Order of two Bloch levels at Z in a tetragonal lattice with space group P4₂/mbc

A particle in the infinite continuum has H = −∇² + V, with

V = −C₁ − 0.6 C₂ − 0.4 C₃
C₁ = cos x cos y
C₂ = cos 2x cos z − cos 2y cos z
C₃ = sin 2x sin y − sin x sin 2y

The coordinates are the phases bᵢ·r of the cell's reciprocal basis, so ∇² = ∂x² + ∂y² + 0.75∂z², with energies in units of ħ²b₁²/2m. Reciprocal vectors G = (h, j, l) have integer entries, and |G|² = h² + j² + 0.75l².

At Bloch vector k = (0, 0, 1/2), sector A is even under (x, y, z) → (x + π, −y + π, z), and odd under (−x + π, y + π, z) and (x, y, −z). Sector B is even under (x + π, −y + π, z) and (x, y, −z), and odd under (−x + π, y + π, z). Bound their lowest levels, E_A and E_B, and Δ = E_B − E_A.

Bounds are rounded outwards (lower ones down, upper ones up), and each term in a sum's upper bound is rounded up. Percentages, and bounds on Δ for this V, come from the printed numbers.

Term by term V ≥ −(1×1 + 0.6×2 + 0.4×2) = −3, and subdividing the cell proves V ≥ v = −1.45.

Sector A has symmetrized waves of kinetic energy 1.1875, 2.1875, 2.6875, …, of which eleven are needed.

function | kinetic energy t | mean square
f₁ = sin y sin(z/2) | 1.1875 | 1/4
f₂ = sin x cos y sin(z/2) | 2.1875 | 1/8
f₃ = sin y sin(3z/2) | 2.6875 | 1/4
f₄ = sin 2x sin(z/2) | 4.1875 | 1/4
f₅ = cos 2x sin y sin(z/2) | 5.1875 | 1/8
f₆ = cos x sin 2y sin(z/2) | 5.1875 | 1/8
f₇ = cos 2x sin y sin(3z/2) | 6.6875 | 1/8
f₈ = sin 2x cos 2y sin(z/2) | 8.1875 | 1/8
f₉ = sin 3y sin(z/2) | 9.1875 | 1/4
f₁₀ = sin x cos 3y sin(z/2) | 10.1875 | 1/8
f₁₁ = sin 3y sin(3z/2) | 10.6875 | 1/4

C₁f₁ = (1/2) f₆
C₂f₁ = −(1/4) f₁ + (1/4) f₃ − (1/2) f₅ + (1/2) f₇ + (1/4) f₉ − (1/4) f₁₁
C₃f₁ = −(1/2) f₂ + (1/2) f₄ − (1/2) f₈ + (1/2) f₁₀
Vf₁ = 0.15 f₁ + 0.2 f₂ − 0.15 f₃ − 0.2 f₄ + 0.3 f₅ − 0.5 f₆ − 0.3 f₇ + 0.2 f₈ − 0.15 f₉ − 0.2 f₁₀ + 0.15 f₁₁

So f₁ has energy θ = 1.1875 + 0.15 = 1.3375, and squared couplings (after normalization) w₂ = 0.2²/2 = 0.02, w₃ = 0.15² = 0.0225, w₄ = 0.2² = 0.04, w₅ = 0.3²/2 = 0.045, w₆ = 0.5²/2 = 0.125, w₇ = 0.3²/2 = 0.045, w₈ = 0.2²/2 = 0.02, w₉ = 0.15² = 0.0225, w₁₀ = 0.2²/2 = 0.02 and w₁₁ = 0.15² = 0.0225. Orthogonal to f₁, H ≥ t + v ≥ 2.1875 − 1.45 = 0.7375. By the Schur complement, any E below 0.7375 with Σ w/(t + v − E) ≤ θ − E is a lower bound. At E = 0.69 the sum is 0.02/0.0475 + 0.0225/0.5475 + 0.04/2.0475 + 0.17/3.0475 + 0.045/4.5475 + 0.02/6.0475 + 0.0225/7.0475 + 0.02/8.0475 + 0.0225/8.5475 ≤ 0.422 + 0.042 + 0.020 + 0.056 + 0.010 + 0.004 + 0.004 + 0.003 + 0.003 = 0.564, and θ − E = 0.6475, so E_A ≥ 0.69. Temple's inequality gives nothing from f₁, since 0.7375, the bound on the sector's second level, doesn't exceed θ. V averages 0.15 in f₆, so f₁ + u f₆ has energy (1.3375 − 0.5 u + 2.66875 u²)/(1 + 0.5 u²), and u = 0.12 gives E_A ≤ 1.31.

Sector B starts at t = 1.1875, 2.1875, 2.6875, …, of which eleven are needed.

function | t | mean square
g₁ = sin y cos(z/2) | 1.1875 | 1/4
g₂ = sin x cos y cos(z/2) | 2.1875 | 1/8
g₃ = sin y cos(3z/2) | 2.6875 | 1/4
g₄ = sin 2x cos(z/2) | 4.1875 | 1/4
g₅ = cos 2x sin y cos(z/2) | 5.1875 | 1/8
g₆ = cos x sin 2y cos(z/2) | 5.1875 | 1/8
g₇ = cos 2x sin y cos(3z/2) | 6.6875 | 1/8
g₈ = sin 2x cos 2y cos(z/2) | 8.1875 | 1/8
g₉ = sin 3y cos(z/2) | 9.1875 | 1/4
g₁₀ = sin x cos 3y cos(z/2) | 10.1875 | 1/8
g₁₁ = sin 3y cos(3z/2) | 10.6875 | 1/4

C₁g₁ = (1/2) g₆
C₂g₁ = (1/4) g₁ + (1/4) g₃ + (1/2) g₅ + (1/2) g₇ − (1/4) g₉ − (1/4) g₁₁
C₃g₁ = −(1/2) g₂ + (1/2) g₄ − (1/2) g₈ + (1/2) g₁₀
Vg₁ = −0.15 g₁ + 0.2 g₂ − 0.15 g₃ − 0.2 g₄ − 0.3 g₅ − 0.5 g₆ − 0.3 g₇ + 0.2 g₈ + 0.15 g₉ − 0.2 g₁₀ + 0.15 g₁₁

Here θ = 1.1875 − 0.15 = 1.0375, and w₂ = 0.2²/2 = 0.02, w₃ = 0.15² = 0.0225, w₄ = 0.2² = 0.04, w₅ = 0.3²/2 = 0.045, w₆ = 0.5²/2 = 0.125, w₇ = 0.3²/2 = 0.045, w₈ = 0.2²/2 = 0.02, w₉ = 0.15² = 0.0225, w₁₀ = 0.2²/2 = 0.02 and w₁₁ = 0.15² = 0.0225. E must stay below 2.1875 − 1.45 = 0.7375. At E = 0.65 the sum is 0.02/0.0875 + 0.0225/0.5875 + 0.04/2.0875 + 0.17/3.0875 + 0.045/4.5875 + 0.02/6.0875 + 0.0225/7.0875 + 0.02/8.0875 + 0.0225/8.5875 ≤ 0.229 + 0.039 + 0.020 + 0.056 + 0.010 + 0.004 + 0.004 + 0.003 + 0.003 = 0.368, and θ − E = 0.3875, so E_B ≥ 0.65. Temple fails, as 0.7375 ≤ θ. V averages −0.15 in g₆, so g₁ + u g₆ has energy (1.0375 − 0.5 u + 2.51875 u²)/(1 + 0.5 u²), and u = 0.12 gives E_B ≤ 1.01.

So far −0.66 ≤ Δ ≤ 0.32, which leaves the order open. Now let P project on a sector's n functions of least kinetic energy, listed above or not. Ritz's upper bound ignores the rest. Schur's lower bound keeps the couplings to them, but lowers V to −1.45 among them. Aronszajn's lowers W = V + 1.45 ≥ 0 to WP(PWP)⁻¹PW, and also bounds the second level, which Temple's inequality needs.

sector | n | Ritz (upper) | Schur | Aronszajn | Temple | (upper − best lower)/splitting | time
A | 1 | 1.34 | 0.69 | 0.71 | no bound | 219% | 4 ms
A | 3 | 1.289 | 1.191 | 1.198 | 0.458 | 32% | 4 ms
A | 7 | 1.250 | 1.221 | 1.222 | 0.962 | 9.7% | 5 ms
A | 18 | 1.2318 | 1.2270 | 1.2271 | 1.1621 | 1.6% | 5 ms
A | 42 | 1.227822 | 1.227750 | 1.227751 | 1.225654 | 0.025% | 8 ms
A | 96 | 1.22775673 | 1.22775642 | 1.22775642 | 1.22774127 | 0.00011% | 20 ms
B | 1 | 1.04 | 0.65 | 0.68 | no bound | 125% | 4 ms
B | 3 | 1.011 | 0.910 | 0.919 | 0.677 | 32% | 4 ms
B | 7 | 0.960 | 0.935 | 0.936 | 0.857 | 8.3% | 4 ms
B | 18 | 0.9446 | 0.9394 | 0.9395 | 0.9133 | 1.8% | 5 ms
B | 42 | 0.940303 | 0.940224 | 0.940225 | 0.939330 | 0.027% | 9 ms
B | 96 | 0.94023070 | 0.94023040 | 0.94023040 | 0.94022463 | 0.00010% | 20 ms

Hence −0.28752633 ≤ Δ ≤ −0.28752572, and B is lower. Among all the levels at this k (uncertified), E_A is shared by bands 7 and 8 and E_B is shared by bands 5 and 6.

First-order perturbation theory gives Δ = −0.3. Second order gives 1.3375 − 0.02/1 − 0.0225/1.5 − 0.04/3 − 0.17/4 − 0.045/5.5 − 0.02/7 − 0.0225/8 − 0.02/9 − 0.0225/9.5 ≈ 1.22822 for A, which is provably too high, by about 0.16% of |Δ|. For B it gives 1.0375 − 0.02/1 − 0.0225/1.5 − 0.04/3 − 0.17/4 − 0.045/5.5 − 0.02/7 − 0.0225/8 − 0.02/9 − 0.0225/9.5 ≈ 0.92822, which is provably too low, by about 4.2% of |Δ|.

By Hellmann–Feynman, ⟨C⟩ is a level's slope in that term's amplitude. The means in the converged states are uncertified, and the last column is proved.

term | mean in f₁ | in state A | in g₁ | in state B | Δ without the term
C₁ | 0 | 0.05 | 0 | 0.06 | [−0.280, −0.279]
C₂ | −1/4 | −0.09 | 1/4 | 0.38 | [−0.000001, 0.000001]
C₃ | 0 | 0.20 | 0 | 0.12 | [−0.306, −0.305]